Quantum Max Cut on a graph with 8 vertices and 15 edges

On 8 qubits, hᵢⱼ = (1 − SWAPᵢⱼ)/2 projects on a singlet. Bound the top eigenvalue λ of Σ hᵢⱼ over the 15 edges 1–2, 1–5, 1–6, 2–3, 2–5, 2–8, 3–4, 3–6, 4–5, 4–6, 4–7, 5–6, 6–7, 6–8, 7–8.

Bounds are rounded outwards (lower ones down, upper ones up). Percentages come from the printed bounds, and the share of λ that the matching achieves is rounded down.

Any state's score bounds λ from below. A maximum cut, {1,3,5,7,8} | {2,4,6}, misses 1–5, 4–6, 7–8, and scores 12/2 as a product state. Singlets on the matching 1–5, 2–8, 3–6, 4–7 leave 1/4 on the other edges, and score 4 + 11/4 = 6.75.

From above, a star of d edges has Σh ≤ (d+1)/2, so the positive parts of 2⟨h⟩ − 1 form a fractional matching. Its dual, yᵢ + yⱼ ≥ 1 with y = 1/2 on every vertex, gives λ ≤ (15 + 4)/2 = 9.5.

Squares of Hermitian operators are nonnegative, and expand by h² = h and {hᵢⱼ, hᵢₖ} = (hᵢⱼ + hᵢₖ − hⱼₖ)/2.
  (5 − 2(h₁₂ + h₂₃ + h₂₅ + h₂₈))² = 25 − 10(h₁₂ + h₂₃ + h₂₅ + h₂₈) − 2(h₁₃ + h₁₅ + h₁₈ + h₃₅ + h₃₈ + h₅₈), weight 21
  (4 − 2h₂₃ − h₃₄ − 3h₃₆)² = 16 − 8h₂₃ − 4.5h₃₄ − 10.5h₃₆ − h₂₄ − 3h₂₆ − 1.5h₄₆, weight 8
  (2 − (h₃₄ + h₄₅ + h₄₆ + h₄₇))² = 4 − 1.5(h₃₄ + h₄₅ + h₄₆ + h₄₇) − 0.5(h₃₅ + h₃₆ + h₃₇ + h₅₆ + h₅₇ + h₆₇), weight 83
  (6 − 2(h₃₄ + h₄₆) − 3(h₄₅ + h₄₇))² = 36 − 12(h₃₄ + h₄₆) − 16.5(h₄₅ + h₄₇) − 3(h₃₅ + h₃₇ + h₅₆ + h₆₇) − 2h₃₆ − 4.5h₅₇, weight 9
  (9 − 5(h₁₆ + h₃₆) − (h₄₆ + h₆₈) − 2h₅₆)² = 81 − 42.5(h₁₆ + h₃₆) − 10.5(h₄₆ + h₆₈) − 20h₅₆ − 12.5h₁₃ − 2.5(h₁₄ + h₁₈ + h₃₄ + h₃₈) − 5(h₁₅ + h₃₅) − (h₄₅ + h₅₈) − 0.5h₄₈, weight 3
  (8 − 4h₂₈ − 3h₆₈ − 5h₇₈)² = 64 − 32h₂₈ − 25.5h₆₈ − 37.5h₇₈ − 6h₂₆ − 10h₂₇ − 7.5h₆₇, weight 2
  (3 − 2(h₁₂ + h₁₅ + h₂₅))² = 9 − 6(h₁₂ + h₁₅ + h₂₅), weight 11
  (3 − 2(h₁₅ + h₁₆ + h₅₆))² = 9 − 6(h₁₅ + h₁₆ + h₅₆), weight 25
  (3 − 2(h₆₇ + h₆₈ + h₇₈))² = 9 − 6(h₆₇ + h₆₈ + h₇₈), weight 32
The weighted sum is ≥ 0, with constant 21×25 + 8×16 + 83×4 + 9×36 + 3×81 + 2×64 + 11×9 + 25×9 + 32×9 = 2292. Dropping non-edges, each coefficient of −h should reach 276:
  1–2: 21×10 + 11×6 = 276
  1–5: 21×2 + 3×5 + 11×6 + 25×6 = 273, short by 3
  1–6: 3×42.5 + 25×6 = 277.5
  2–3: 21×10 + 8×8 = 274, short by 2
  2–5: 21×10 + 11×6 = 276
  2–8: 21×10 + 2×32 = 274, short by 2
  3–4: 8×4.5 + 83×1.5 + 9×12 + 3×2.5 = 276
  3–6: 8×10.5 + 83×0.5 + 9×2 + 3×42.5 = 271, short by 5
  4–5: 83×1.5 + 9×16.5 + 3×1 = 276
  4–6: 8×1.5 + 83×1.5 + 9×12 + 3×10.5 = 276
  4–7: 83×1.5 + 9×16.5 = 273, short by 3
  5–6: 83×0.5 + 9×3 + 3×20 + 25×6 = 278.5
  6–7: 83×0.5 + 9×3 + 2×7.5 + 32×6 = 275.5, short by 0.5
  6–8: 3×10.5 + 2×25.5 + 32×6 = 274.5, short by 1.5
  7–8: 2×37.5 + 32×6 = 267, short by 9
Since h ≤ 1, λ ≤ (2292 + 26)/276 < 8.3986.

Diagonalization certifies 7.70732 ≤ λ ≤ 7.70733. Measured from the lower end, the stars are 23% off and these squares 9.0%. At level k of a hierarchy, a semidefinite program finds the best sum of squares of degree-k polynomials in Paulis or swaps:
  Pauli level 1 (28 moments): λ ≤ 10.6866, 39% off
  swap level 1 (238 moments): λ ≤ 7.8113, 1.3% off
  Pauli level 2 (238 moments, 0.1 s): λ ≤ 7.7382, 0.40% off
  swap level 1 plus products of two edges (636 moments, 0.9 s): λ ≤ 7.70733, <0.001% off

Uncertified ⟨h⟩ at swap level 1 (in brackets, the top eigenstate): 0.52 (0.58) on 1–2, 0.44 (0.42) on 1–5, 0.63 (0.65) on 1–6, 0.69 (0.69) on 2–3, 0.46 (0.40) on 2–5, 0.55 (0.48) on 2–8, 0.54 (0.51) on 3–4, 0.64 (0.65) on 3–6, 0.72 (0.79) on 4–5, 0.22 (0.23) on 4–6, 0.61 (0.53) on 4–7, 0.36 (0.35) on 5–6, 0.26 (0.14) on 6–7, 0.49 (0.47) on 6–8, 0.68 (0.81) on 7–8. The relaxation puts 7.532 on the 21 pairs within {2…8}, where a total spin ≥ 1/2 allows (7 − 1)(7 + 3)/8 = 7.5. That constraint alone gives 7.8104, closing 1% of the gap.

Total spin 4 scores 0. For each lower total spin S, the top eigenvalue, and its bound from swap level 1 with ⟨hS²⟩ = S(S+1)⟨h⟩ imposed:
  S = 3, irrep [7,1], dimension 8 − 1 = 7: 3.666; bound 3.666
  S = 2, irrep [6,2], dimension 28 − 8 = 20: 6.091; bound 6.108
  S = 1, irrep [5,3], dimension 56 − 28 = 28: 7.561; bound 7.584
  S = 0, irrep [4,4], dimension 70 − 56 = 14: 7.707; bound 7.744
Only S = 0 has a bound reaching λ.

By the printed squares alone, the matching achieves 6.75/8.3986 ≥ 80.3% of λ.